Delsarte–Yudin and Cohn–Woo three-point bounds for 69 particles on the sphere S⁶ with the image-screened repulsion 1/r − 1/√(r² + 0.36)

N = 69 classical particles lie on the unit sphere in ℝ⁷, and r is the chord between two. The energy E sums 1/r − 1/√(r² + 0.36) over all 2346 pairs, and E₀ is its minimum.

Bounds are rounded outwards (lower ones down, upper ones up). The percentages that pairs and triples leave or close come from the printed bounds, and shares of the slack are rounded so that they add up.

Write 1/r − 1/√(r² + 0.36) as f(t), with t = x·y = 1 − r²/2. The zonal polynomials of S⁶ are P₁ = t, P₂ = (7t² − 1)/6, P₃ = (3t³ − t)/2, P₄ = (33t⁴ − 18t² + 1)/16, P₅ = (143t⁵ − 110t³ + 15t)/48, P₆ = (143t⁶ − 143t⁴ + 33t² − 1)/32, … By the addition theorem, each structure factor S_k = 1 + (2/69) Σ_pairs P_k(t) is a sum of squares. For h = Σ c_k P_k,
E = 2380.5 c₀ − 34.5 h(1) + Σ_pairs (f − h) + 34.5 Σ_(k≥1) c_k S_k,
so E₀ ≥ 2380.5 c₀ − 34.5 h(1) if h ≤ f and c₁, c₂, … ≥ 0.

Where should h touch f? The uniform moments are ⟨t^j⟩ = 0, 1/7, 0, 1/21, 0, 5/231, … If S₁ to S_m vanished, a particle's 68 partners would have Σ t^j = 69⟨t^j⟩ − 1 = −1, 62/7, −1, 16/7, −1, 38/77, … up to j = m. Rule m, the Gauss or Radau quadrature for these sums, puts w partners at each root t of a polynomial. As f's derivatives are nonnegative, its Hermite interpolant there is an h ≤ f. Each has c_k ≥ 0, and proves E₀ ≥ 34.5 Σ w f. The last column is the rule's own 1 + Σ w P_(m+1)(t), which no real configuration can make negative. All entries are calculated from the unrounded t and w.
m | polynomial | t (w) | f(t) | lower bound | S_(m+1)
1 | 68t + 1 | −0.015 (68) | 0.05504 | 129.1 | −10
2 | (t + 1)(469t − 55) | −1 (8.03), 0.117 (59.97) | 0.02109, 0.06669 | 143.8 | −10
3 | 427t² + 42t − 55 | −0.411 (30.76), 0.313 (37.24) | 0.03467, 0.09372 | 157.18 | −2.2
4 | (t + 1)(495t² − 26t − 55) | −1 (1.44), −0.308 (35.24), 0.361 (31.32) | 0.02109, 0.03860, 0.1031 | 159.43 | −1.0
5 | 102t³ + 63t² − 20t − 7 | −0.757 (4.82), −0.239 (34.43), 0.379 (28.75) | 0.02539, 0.04164, 0.1072 | 159.978 | 2.3
At m = 6, the rule has a root outside (−1, 1). Rule 5 has S₇ = 2.4, S₈ = −0.16, S₉ = 0.36, S₁₀ = 1.5, S₁₁ = 1.1. Imposing S_k ≥ 0 up to k = 20 gives 159.985.

For an explicit h of degree 5, round the nodes to −0.8, −0.8, −0.2, −0.2, 0.4, 0.4 (doubled where h is tangent). Calculated unrounded and shown to 6 decimals, f's divided differences are
order 0: 0.024527, 0.024527, 0.043568, 0.043568, 0.11223, 0.11223
order 1: 0.019503, 0.031734, 0.050867, 0.114437, 0.247495
order 2: 0.020385, 0.031888, 0.10595, 0.221763
order 3: 0.01917, 0.061719, 0.19302
order 4: 0.035457, 0.109418
order 5: 0.061634
h = 0.024527 + 0.019503(t + 0.8) + 0.020385(t + 0.8)² + 0.01917(t + 0.8)²(t + 0.2) + 0.035457(t + 0.8)²(t + 0.2)² + 0.061634(t + 0.8)²(t + 0.2)²(t − 0.4)
= 0.055907 + 0.075558t + 0.088875t² + 0.122134t³ + 0.134072t⁴ + 0.061634t⁵
= 0.074988 + 0.125608 P₁ + 0.138862 P₂ + 0.11303 P₃ + 0.065004 P₄ + 0.020688 P₅.
Here f − h = (t + 0.8)²(t + 0.2)²(t − 0.4)² f⁽⁶⁾(ξ)/720 ≥ 0, h(1) = 0.53818 and E₀ ≥ 159.94.

Could real particles follow rule 5? Call its shells A, B, C. The polynomials ℓ_a = Σ ℓ_ak P_k that are 1 on shell a and 0 on the others are 0.0888 − 0.237 P₁ + 1.4586 P₂, 0.4495 − 1.1824 P₁ − 2.6797 P₂, 0.4617 + 1.4194 P₁ + 1.2211 P₂. Sums of their products would be uniform averages, so a pair in shell c, at t, would carry 69 Σ ℓ_ak ℓ_bk P_k(t)/n_k − ℓ_a(1)δ_bc − ℓ_b(1)δ_ac triangles with the other sides a and b, where n_k = 1, 7, 27 counts harmonics. The table uses the unrounded t and ℓ, and takes each triangle on one of its sides.
ab on c | Gram determinant | count
AA on A | −1.586 | 0.232
AB on A | −0.477 | −0.935
AC on A | 0.145 | 4.52
BB on A | 0.226 | 12.717
BC on A | 0.364 | 22.646
CC on A | −0.077 | 1.588
BB on B | 0.801 | 15.635
BC on B | 0.785 | 16.013
CC on B | 0.587 | 9.573
CC on C | 0.678 | 16.027
The count is negative for AB on A. The count is positive, although a negative determinant forbids the triangle, for AA on A and CC on A.

For three distinct particles x, y, z let u = x·y, v = x·z, p = y·z − uv and q = (1 − u²)(1 − v²). The zonal polynomials of the azimuths about x become Q₀ = 1, Q₁ = p, Q₂ = (6p² − q)/5, Q₃ = (8p³ − 3pq)/5, Q₄ = (80p⁴ − 48p²q + 3q²)/35, Q₅ = (24p⁵ − 20p³q + 3pq²)/7, … Averaged over triples, M_k[i, j] = 67⟨u^i v^j Q_k⟩ + ⟨u^(i+j) (1 − u²)^k⟩ is positive semidefinite, by the same addition theorem, and the Gram determinant requires q ≥ p². A semidefinite program adds this up to total degree D, and interval arithmetic verifies its bound.
D | moments | nearest shells t (w) with w > 0.06, uncertified | lower bound | seconds
10 | 66 | −1 (0.3), −0.78 (2.6), −0.53 (5.1), −0.21 (31.6), 0.38 (28.3) | 160.065 | 0.6
12 | 101 | …, −0.9 (1.3), −0.54 (8.3), −0.21 (29.3), 0.17 (2.4), 0.39 (26.6) | 160.140 | 1.9
14 | 146 | …, −0.56 (5.6), −0.37 (10.7), −0.15 (22.6), 0.3 (4.1), 0.4 (23.7) | 160.173 | 7.0
16 | 203 | …, −0.46 (8.5), −0.24 (19.2), −0.06 (10.2), 0.38 (22.4), 0.44 (4.6) | 160.229 | 30

The best of 1000 numerical descents has, numerically, 69 inequivalent sites, with t from −1 to 0.558. Its verified energy gives 160.229 ≤ E₀ ≤ 160.501. Random positions average 186.96, so the correlation energy (the amount that the upper bound saves) is 26.46. Pairs alone leave 2.0% of the correlation energy. Triples close 15.5% of that at D = 10, 30.0% at D = 12, 36.4% at D = 14 and 47.3% at D = 16, leaving 1.0%.

At D = 12 the gain over pairs (uncertified) falls to 76% without M₀, 39% without M₁, 49% without M₂ and 75% without M₃. It stays above 95% without any one of q ≥ p², M₄ and M₅. These tests don't cover the other constraints. At D = 16, S₁ to S₉ are 0, 0.00058, 0, 0.0012, 0.12, 2.4, 1.4, 0.79, 0.28 in the relaxed optimum (where 0 means under 10⁻⁴) and 5.9×10⁻⁷, 0.00043, 0.0010, 0.0063, 0.041, 3.2, 0.084, 1.6, 0.070 in the trial. On the trial, the certificate's slack comes from penalized triangles (51%), M₄ (20%), M₃ (13%), M₂ (6%) and smaller terms (10%). No pair's slack can exceed the gap, so interval bounds on it show that a ground state has every r ≥ 0.32.